Stability against breakup of an exciton on a neutral donor with hole mass 1 and electron masses 3 and 2 in a plane

Four point charges move in a continuous plane, with H = Σ pᵢ²/2mᵢ + Σᵢ<ⱼ qᵢqⱼ/rᵢⱼ and ħ = 1. Particles 1 to 4 have charges +1, −1, −1, +1 and masses ∞, 3, 2, 1. E is the bottom of the spectrum. Labels such as 12 name groups of particles. Is there a bound state, and by how much?

All bounds are rounded outwards (lower ones down, upper ones up), with T and the required −V rounded up. Percentages come from the printed numbers and, except the first trial function's, are rounded down.

By the HVZ theorem the continuum starts at the lowest breakup into two fragments. A trial energy proves binding only against lower bounds on those. A fragment with no attraction counts as 0, and a pair with attraction −g/r and ν = 1/mᵢ + 1/mⱼ has −2g²/ν. Triples are bounded below by a verified local energy (Barta) or by their pairs. Upper bounds come from Gaussians or from their own breakups. Rounded outwards:
12: g = 1, ν = 1/3, energy −6
13: g = 1, ν = 0.5, energy −4
24: g = 1, ν = 4/3, energy −1.5
34: g = 1, ν = 1.5, energy [−1.3334, −1.3333]
123: [−6.0867, −6.0496], at least 0.82% below its pair 12
124: [−6.0153, −6.0000], not shown to be below its pair 12
134: [−4.0089, −4.0000], not shown to be below its pair 13
234: [−1.6479, −1.6325], at least 8.8% below its pair 24

The breakups are:
fragments | their charges | energy
12 + 34 | 0, 0 | [−7.3334, −7.3333]
123 + 4 | −1, +1 | [−6.0867, −6.0496]
124 + 3 | +1, −1 | [−6.0153, −6.0000]
13 + 24 | 0, 0 | −5.5
134 + 2 | +1, −1 | [−4.0089, −4.0000]
234 + 1 | −1, +1 | [−1.6479, −1.6325]
14 + 23 | +2, −2 | 0
The lowest is 12 + 34.

A first trial function is exp(−Σ aᵢⱼrᵢⱼ²), with a₁₂ = 14, a₁₃ = 0.042, a₂₄ = 0.0072, a₃₄ = 0.69 and the rest zero. Its kinetic energy is Σaν ≈ (14 × 1/3 + 0.042 × 0.5 + 0.0072 × 4/3 + 0.69 × 1.5) ≈ 5.73. Each ⟨1/r⟩ is √(2π/Ω), where Ω is the pair's resistance in a network of conductances aᵢⱼ: Ω₁₂ = 0.07140, Ω₁₃ = 20.36, Ω₁₄ = 21.37, Ω₂₃ = 20.41, Ω₂₄ = 21.42, Ω₃₄ = 1.436. The potential energy is −9.381 − 0.5555 + 0.5422 + 0.5548 − 0.5416 − 2.092 ≈ −11.47. The total, about −5.74, is 22% short of −7.3334.

Sums of such Gaussians, with every aᵢⱼ locally optimized as a random search adds terms, under a growing cap on their widths, give in ball arithmetic the upper bounds U. Margins are relative, and rounded down.
Gaussians | U | margin below −7.3334 | seconds
1 | −5.75 | −21.6% | 0.06
3 | −6.94 | −5.37% | 0.2
8 | −7.27 | −0.865% | 0.6
20 | −7.3860 | 0.717% | 1.3
60 | −7.4565 | 1.67% | 2.8
200 | −7.4645 | 1.78% | 10

U first passes −7.3334 with 20 Gaussians. The system is bound, by at least 0.131. A separate splitting of H into triples gives E ≥ −8.254, so the binding energy is at most 0.921.

In the last trial state (⟨1/r⟩ is rounded so as to raise the energy, and ⟨r⟩ is uncertified):
pairs | qᵢqⱼ | ⟨1/r⟩ | ⟨r⟩ | ⟨r⟩ of the pair alone
12 | −1 | 11.188 | 0.187 | 0.167
13 | −1 | 3.2219 | 0.778 | 0.250
14 | +1 | 1.7512 | 0.983 | –
23 | +1 | 2.2584 | 0.829 | –
24 | −1 | 1.8896 | 0.992 | 0.667
34 | −1 | 2.6381 | 0.741 | 0.750
Its potential energy is thus V ≤ −14.928, and its kinetic energy is found to be T ≤ 16.071/m₂ + 2.2172/m₃ + 0.99928/m₄. For other masses the same state, best dilated, gives E ≤ −V²/(4T). That proves binding if it's below each breakup whose fragments don't have opposite charges, since a 1/r tail binds any that do. For example:
change | T | E ≤ | those breakups ≥ | verdict
m₂ × 0.5 | 12.822 | −4.344 | −5.200 (13 + 24) | undecided
m₂ × 0.9 | 8.0602 | −6.911 | −6.734 (12 + 34) | bound
m₂ × 1.1 | 6.9779 | −7.983 | −7.934 (12 + 34) | bound
m₂ × 2 | 4.7864 | −11.639 | −13.334 (12 + 34) | undecided
m₃ × 0.5 | 8.5735 | −6.498 | −7.000 (12 + 34) | undecided
m₃ × 0.9 | 7.5881 | −7.341 | −7.286 (12 + 34) | bound
m₃ × 1.1 | 7.3641 | −7.565 | −7.375 (12 + 34) | bound
m₃ × 2 | 6.9106 | −8.061 | −9.500 (13 + 24) | undecided
m₄ × 0.5 | 8.4642 | −6.581 | −6.800 (12 + 34) | undecided
m₄ × 0.9 | 7.5760 | −7.353 | −7.242 (12 + 34) | bound
m₄ × 1.1 | 7.3741 | −7.554 | −7.420 (12 + 34) | bound
m₄ × 2 | 6.9653 | −7.998 | −8.000 (12 + 34) | undecided
At the original masses it's enough that −V ≥ 14.798 > √(4 × 7.4649 × 7.3334). The repulsions add up to at most 4.010 and can only raise thresholds, so they could all be 3.2% stronger.